Ising star of six spins with a uniform cavity mode

With Pauli matrices X, Y, Z, and no cut-off on the quanta, whose energy is the unit,
H = h + a†a + gV(a + a†), g = 0.3,
h = X₁ + X₂ + X₃ + X₄ + X₅ + X₆ + 0.5(Z₁Z₂ + Z₁Z₃ + Z₁Z₄ + Z₁Z₅ + Z₁Z₆),
V = Z₁ + Z₂ + Z₃ + Z₄ + Z₅ + Z₆.
Enclose the lowest energy E.

Bounds are rounded outwards (lower ones down, upper ones up). Gaps come from the printed numbers.

h has the lowest level −6.326. With |A|² = A†A, dropping |a + gV|² leaves h − 0.09V² ≥ −6.902, where
V² = 6 + 2(Z₁Z₂ + Z₁Z₃ + Z₁Z₄ + Z₁Z₅ + Z₁Z₆ + Z₂Z₃ + Z₂Z₄ + Z₂Z₅ + Z₂Z₆ + Z₃Z₄ + Z₃Z₅ + Z₃Z₆ + Z₄Z₅ + Z₄Z₆ + Z₅Z₆).
The bound ignores the commutators
C = [h, V] = −2i(Y₁ + Y₂ + Y₃ + Y₄ + Y₅ + Y₆),
D = [V, C] = −4(X₁ + X₂ + X₃ + X₄ + X₅ + X₆),
C†C = 24 + 8(Y₁Y₂ + Y₁Y₃ + Y₁Y₄ + Y₁Y₅ + Y₁Y₆ + Y₂Y₃ + Y₂Y₄ + Y₂Y₅ + Y₂Y₆ + Y₃Y₄ + Y₃Y₅ + Y₃Y₆ + Y₄Y₅ + Y₄Y₆ + Y₅Y₆).

Eigenstates have ⟨[H, Va]⟩ = ⟨(C − V)a − gV²⟩ = 0. Adding cg times this and its adjoint turns the square into |a + g(1 − c)V − gcC|², and leaves h − g²[(1 + c²)V² − c(1 − c)D + c²C†C]. Its lowest level, a lower bound on E for any c, is at least −6.754 at c = 0.1, −6.716 at 0.15, −6.701 at 0.2, −6.711 at 0.25 and −6.745 at 0.3 (near the best of eleven values tried, 30 ms in all). For c = 0.2 the operator is
h − 0.0936V² + 0.0144D − 0.0036C†C = −0.648 + 0.9424(X₁ + X₂ + X₃ + X₄ + X₅ + X₆) − 0.0288(Y₁Y₂ + Y₁Y₃ + Y₁Y₄ + Y₁Y₅ + Y₁Y₆ + Y₂Y₃ + Y₂Y₄ + Y₂Y₅ + Y₂Y₆ + Y₃Y₄ + Y₃Y₅ + Y₃Y₆ + Y₄Y₅ + Y₄Y₆ + Y₅Y₆) + 0.3128(Z₁Z₂ + Z₁Z₃ + Z₁Z₄ + Z₁Z₅ + Z₁Z₆) − 0.1872(Z₂Z₃ + Z₂Z₄ + Z₂Z₅ + Z₂Z₆ + Z₃Z₄ + Z₃Z₅ + Z₃Z₆ + Z₄Z₅ + Z₄Z₆ + Z₅Z₆).

The adiabatic bound works with the coordinate q = (a + a†)/2 instead. The zero-point energy of an oscillator of frequency κ gives a†a ≥ (1 − κ²)q² − (1 − κ)/2, and what is left can be minimized at each q. The lowest level of h + 0.6qV is concave in q, so it lies above its chords, and its slope is at most 3.6 in size. At q = 0, ±0.4, …, ±2.4 it is at least −6.327, −6.511, −6.974, −7.602, −8.335, −9.144, −10.012. With κ = 0.4 the worst piece is −5.718 − 1.57q + 0.84q² − 0.3, at q ≈ 0.935, so E ≥ −6.752. A finer and wider grid gives −6.738 at κ = 0.35, and a coherent state at q = 0.6 gives E ≤ −6.355.

Ritz gives −6.499 with 1 quantum, −6.549 with 2, −6.5708 with 4 and −6.5723232 with 8. From below, E ≥ x if every 64×64 pivot Fₙ = h + n − x − (n + 1)g²VFₙ₊₁⁻¹V is positive, where a completed square shows Fₙ ≥ n/2 for large n. With that and Ritz at 24 quanta, E is in [−6.5723247, −6.5723246] (0.1 s). Relative to the shift from h's level (≈ 0.246) the gaps are 134% (square), 52% (commutator) and 67% (adiabatic).

uncertified means | h | V² | D | C†C
lowest level at c = 0 | −6.20 | 7.75 | 21.65 | 21.99
at c = 0.2 | −6.19 | 7.84 | 21.16 | 22.57
Ritz state, with ⟨a†a⟩ ≈ 0.24 | −6.09 | 7.32 | 20.77 | 28.82

As g varies, with the lower bounds on the left:
g | square | commutator (c) | adiabatic (κ) | E | coherent state
0.075 | −6.357 | −6.344 (0.2) | −6.347 (0.96) | [−6.338, −6.337] | −6.326
0.15 | −6.451 | −6.401 (0.2) | −6.409 (0.85) | [−6.373, −6.372] | −6.326
0.225 | −6.623 | −6.509 (0.2) | −6.524 (0.65) | [−6.442, −6.441] | −6.326
0.3 | −6.902 | −6.701 (0.2) | −6.738 (0.35) | [−6.573, −6.572] | −6.355
0.45 | −8.097 | −7.782 (0.15) | −7.943 (0.1) | [−7.556, −7.555] | −7.461
0.6 | −11.702 | −11.583 (0.05) | −11.885 (0) | [−11.422, −11.421] | −11.376